Ising model on the body-centred tetragonal lattice, with J₁, J₂, J₃, J₄ and J₆

The infinite body-centred tetragonal lattice consists of the integer points (x, y, z) with all three coordinates even or all odd, with metric R² = x² + y² + 3z². Each site has a spin σ = ±1, and H = Σ J σᵢσⱼ, counting each pair once, with couplings labelled by symmetry class.

class | R² | example | pairs per site
1 | 4 | (0,0,0) to (2,0,0) | 2
2 | 5 | (0,0,0) to (1,1,1) | 4
3 | 8 | (0,0,0) to (2,2,0) | 2
4 | 12 | (0,0,0) to (0,0,2) | 1
6 | 16 | (0,0,0) to (2,0,2), Δz = ±2 | 4

Bound the ground-state energy per site, E₀, for (J₁, J₂, J₃, J₄, J₆) = (3, 1, 3, 2, 1), (20, 19, 12, −9, −4), (20, 19, 21, −20, −9), (−12, 8, 11, 4, 4) and (−6, 3, 1, 1, 2).

With spatial averages C = ⟨σᵢσⱼ⟩, the energy per site is E = 2J₁C₁ + 4J₂C₂ + 2J₃C₃ + J₄C₄ + 4J₆C₆. An inequality that holds in every state of a small cluster can be averaged over all the cluster's symmetry images. That makes it a linear constraint on these moments in any configuration, periodic or not. Below, a, b, c, … are the values on a cluster's sites, in order, and brackets give the classes of their pairs. Each step adds a constraint that the last optimum violates, and minimizes E again. The steps were picked from a wider search, with the final certificate known.

For (3, 1, 3, 2, 1), E = 6C₁ + 4C₂ + 6C₃ + 2C₄ + 4C₆. Term by term, E ≥ −22 at the moments (C₁, C₂, C₃, C₄, C₆) = (−1, −1, −1, −1, −1).
On the right triangle a (0,0,0), b (2,0,0), c (0,2,0) [ab, ac in class 1; bc in 3], ⟨(a+b+c)²⟩ = 3 + 4C₁ + 2C₃ ≥ 1, as the sum is odd, so L₁ = 1 + 2C₁ + C₃ ≥ 0. It was −2 at the last optimum; now linear programming gives E ≥ −16 at (0, −1, −1, −1, −1).
On the triangle a (2,0,0), b (0,2,0), c (0,0,2) [ab in 3; ac, bc in 6], (a+b+c)² ≥ 1 gives L₂ = 1 + C₃ + 2C₆ ≥ 0. It was −2; now E ≥ −12 at (0, −1, −1, −1, 0).
On (0,0,0), (2,2,0), (1,1,1) [ac, bc in 2; ab in 3], (a+b+c)² ≥ 1 gives L₃ = 1 + 2C₂ + C₃ ≥ 0. It was −2; now E ≥ −10 at (−1, −1, 1, −1, −1).
On (0,0,0), (2,0,0), (0,0,2) [ab in 1; ac in 4; bc in 6], (a+b+c)² ≥ 1 gives L₄ = 1 + C₁ + C₄ + C₆ ≥ 0. It was −2; now E ≥ −8 at (0, 0, −1, −1, 0).
The certificate is E + 8 = (5/2)L₁ + (3/2)L₂ + 2L₃ + L₄ + (1 + C₄), in which no term is negative. From above, a search of periodic cells suggests σ = −1 only where x − z ≡ 0 mod 4 (2-site cell). Per cell 2 of 4, 4 of 8, 4 of 4, 2 of 2 and 4 of 8 pairs are antiparallel, which matches the optimum, so E₀ = −8.
Relative to the ordering energy (a uniformly random configuration’s energy minus this one’s), 8, the gap went 175%, 100%, 50%, 25%, 0, and dropping one constraint reopens it to 50% (L₁), 25% (L₂), 50% (L₃) or 25% (L₄). For general couplings the multipliers are (J₁ − 2J₂ + 2J₃ − 2J₆)/2 on L₁, (2J₃ + 2J₆ − J₁ − 2J₂)/2 on L₂, 2J₂ on L₃, J₁ + 2J₂ − 2J₃ + 2J₆ on L₄ and 2J₃ + J₄ − J₁ − 2J₂ − 2J₆ on (1 + C₄). Varying J₆ alone, the proof holds for 1/2 ≤ J₆ ≤ 3/2.

For (20, 19, 12, −9, −4), E = 40C₁ + 76C₂ + 24C₃ − 9C₄ − 16C₆. With L₁ to L₄, E ≥ −117 at (−1, −1, 1, 1, 1).
On (0,0,0), (2,0,0), (1,1,1) [ab in 1; ac, bc in 2], (a+b+c)² ≥ 1 gives L₅ = 1 + C₁ + 2C₂ ≥ 0. It was −2; now E ≥ −215/3 at (−1/3, −1/3, −1/3, 1, 1).
On the sites of L₂, (a+b−c)² ≥ 1 gives L₆ = 1 + C₃ − 2C₆ ≥ 0. It was −4/3; now E ≥ −61 at (−1/3, −1/3, −1/3, 1, 1/3).
On the sites of L₄, (a+b−c)² ≥ 1 gives L₇ = 1 + C₁ − C₄ − C₆ ≥ 0. It was −2/3; now E ≥ −55 at (−1/3, −1/3, −1/3, 1/3, 1/3).
On a (0,0,0), b (2,0,0), c (0,2,0), d (1,1,1), e (0,0,2) [ab, ac in 1; ad, bd, cd, de in 2; bc in 3; ae in 4; be, ce in 6], ⟨(a+b+c+d−e)²⟩ = 5 + 4C₁ + 4C₂ + 2C₃ − 2C₄ − 4C₆ ≥ 1, so L₈ = 2 + 2C₁ + 2C₂ + C₃ − C₄ − 2C₆ ≥ 0. It was −2/3; now E ≥ −151/3 at (−1/3, −1/3, −1/3, 1, −1/3).
On a (0,0,0), b (2,0,0), c (0,2,0), d (2,2,0), e (1,1,1) [ab, ac, bd, cd in 1; ae, be, ce, de in 2; ad, bc in 3], ⟨(a+b+c+d+e)²⟩ = 5 + 8C₁ + 8C₂ + 4C₃ ≥ 1, so L₉ = 1 + 2C₁ + 2C₂ + C₃ ≥ 0. It was −2/3; now E ≥ −47 at (0, −1/2, 0, 1, 0).
The certificate is E + 47 = 12L₃ + 14L₅ + 2L₇ + 7L₈ + 5L₉. Take σ = −1 only where 3x − y ≡ 0, 2 mod 8 (4-site cell). Per cell 4 of 8, 12 of 16, 4 of 8, 0 of 4 and 8 of 16 pairs are antiparallel, which matches the optimum, so E₀ = −47.
Relative to the ordering energy, 47, the gap went 149%, 52%, 30%, 17%, 7.1%, 0, and dropping one constraint reopens it to 47% (L₃), 30% (L₅), 7.4% (L₈) or 7.1% (L₉). Dropping just L₇ costs nothing. As C₆ = (1/2)L₃ + L₇ − L₈ + (1/2)L₉, any configuration within ε of E₀ has −(1/7)ε ≤ C₆ ≤ (1/2)ε.

For (20, 19, 21, −20, −9), E = 40C₁ + 76C₂ + 42C₃ − 20C₄ − 36C₆. With L₁ to L₉, E ≥ −62 at (0, 0, −1, 1, 0).
The certificate is E + 62 = 24L₃ + 4L₆ + 12L₇ + 8L₈ + 6L₉. Take σ = −1 only where y ≡ 0, 1 mod 4 (4-site cell). Per cell 4 of 8, 8 of 16, 8 of 8, 0 of 4 and 8 of 16 pairs are antiparallel, which matches the optimum, so E₀ = −62.
Relative to the ordering energy, 62, dropping one constraint reopens the gap to 58% (L₃) or 6.5% (L₈). Dropping just L₆, L₇ or L₉ costs nothing. For general couplings the multipliers are 2J₃ + 2J₆ − J₁ − J₄ on L₃, 2J₃ − 2J₂ on L₆, 4J₃ + 4J₆ − 4J₂ − 2J₄ on L₇, 4J₂ − 4J₃ + J₄ − 4J₆ on L₈ and J₁ − 2J₂ + 2J₃ + 2J₆ on L₉. Varying J₆ alone, the proof holds for −12 ≤ J₆ ≤ −7. Below −12 the structure is beaten by σ = −1 only where x ≡ 0 mod 2 (2-site cell), with moments (1, −1, 1, 1, 1).

For (−12, 8, 11, 4, 4), E = −24C₁ + 32C₂ + 22C₃ + 4C₄ + 16C₆. With L₁ to L₉, E ≥ −54 at (1, −1, 1, −1, −1).
On (0,0,0), (1,1,1), (2,0,2) [ab, bc in 2; ac in 6], (a+b+c)² ≥ 1 gives L₁₀ = 1 + 2C₂ + C₆ ≥ 0. It was −2; now E ≥ −154/3 at (1, −1/3, −1/3, −1, −1/3).
On the sites of L₁, (b+c−a)² ≥ 1 gives L₁₁ = 1 − 2C₁ + C₃ ≥ 0. It was −4/3; now E ≥ −106/3 at (1/3, −1/3, −1/3, −1, −1/3).
On (0,0,0), (1,1,1), (0,0,2) [ab, bc in 2; ac in 4], (a+b+c)² ≥ 1 gives L₁₂ = 1 + 2C₂ + C₄ ≥ 0. It was −2/3; now E ≥ −98/3 at (1/3, −1/3, −1/3, −1/3, −1/3).
On a (0,0,0), b (2,2,0), c (1,1,1), d (2,0,2), e (0,2,2) [ac, bc, cd, ce in 2; ab, de in 3; ad, ae, bd, be in 6], ⟨(a+b+c+d+e)²⟩ = 5 + 8C₂ + 4C₃ + 8C₆ ≥ 1, so L₁₃ = 1 + 2C₂ + C₃ + 2C₆ ≥ 0. It was −2/3; now E ≥ −28 at (1/2, −1/2, 0, 0, 0).
The certificate is E + 28 = 3L₃ + 2L₁₀ + 12L₁₁ + 4L₁₂ + 7L₁₃. Take σ = −1 only where 3x − z ≡ 0, 2 mod 8 (4-site cell). Per cell 2 of 8, 12 of 16, 4 of 8, 2 of 4 and 8 of 16 pairs are antiparallel, which matches the optimum, so E₀ = −28.
Relative to the ordering energy, 28, the gap went 93%, 83%, 26%, 17%, 0, and dropping one constraint reopens it to 7.1% (L₃), 7.1% (L₁₀), 79% (L₁₁), 14% (L₁₂) or 17% (L₁₃). The simpler choice of σ = −1 only where x − z ≡ 0 mod 4 (2-site cell) has moments (0, 0, −1, −1, 0), so the certificate's nonzero term is L₁₀ = 1, and it lies 2·1 = 2 above the lower bound.

For (−6, 3, 1, 1, 2), E = −12C₁ + 12C₂ + 2C₃ + C₄ + 8C₆. With L₁ to L₁₃, E ≥ −19 at (1, 0, 1, −1, −1).
The certificate is E + 19 = 2L₁₀ + L₁₂ + 3L₁₃ + 12(1 − C₁) + (1 − C₃). Take σ = −1 only where z ≡ 0, 1 mod 4 (4-site cell). Per cell 0 of 8, 8 of 16, 0 of 8, 4 of 4 and 16 of 16 pairs are antiparallel, which matches the optimum, so E₀ = −19.
Relative to the ordering energy, 19, dropping one constraint reopens the gap to 11% (L₁₀). Dropping just L₁₂ or L₁₃ costs nothing. The simpler choice of σ = −1 only where x ≡ 0 mod 2 (2-site cell) has moments (1, −1, 1, 1, 1), so the certificate's nonzero term is L₁₃ = 2, and it lies 3·2 = 6 above the lower bound.

The searches whose results were kept took 0.8 s.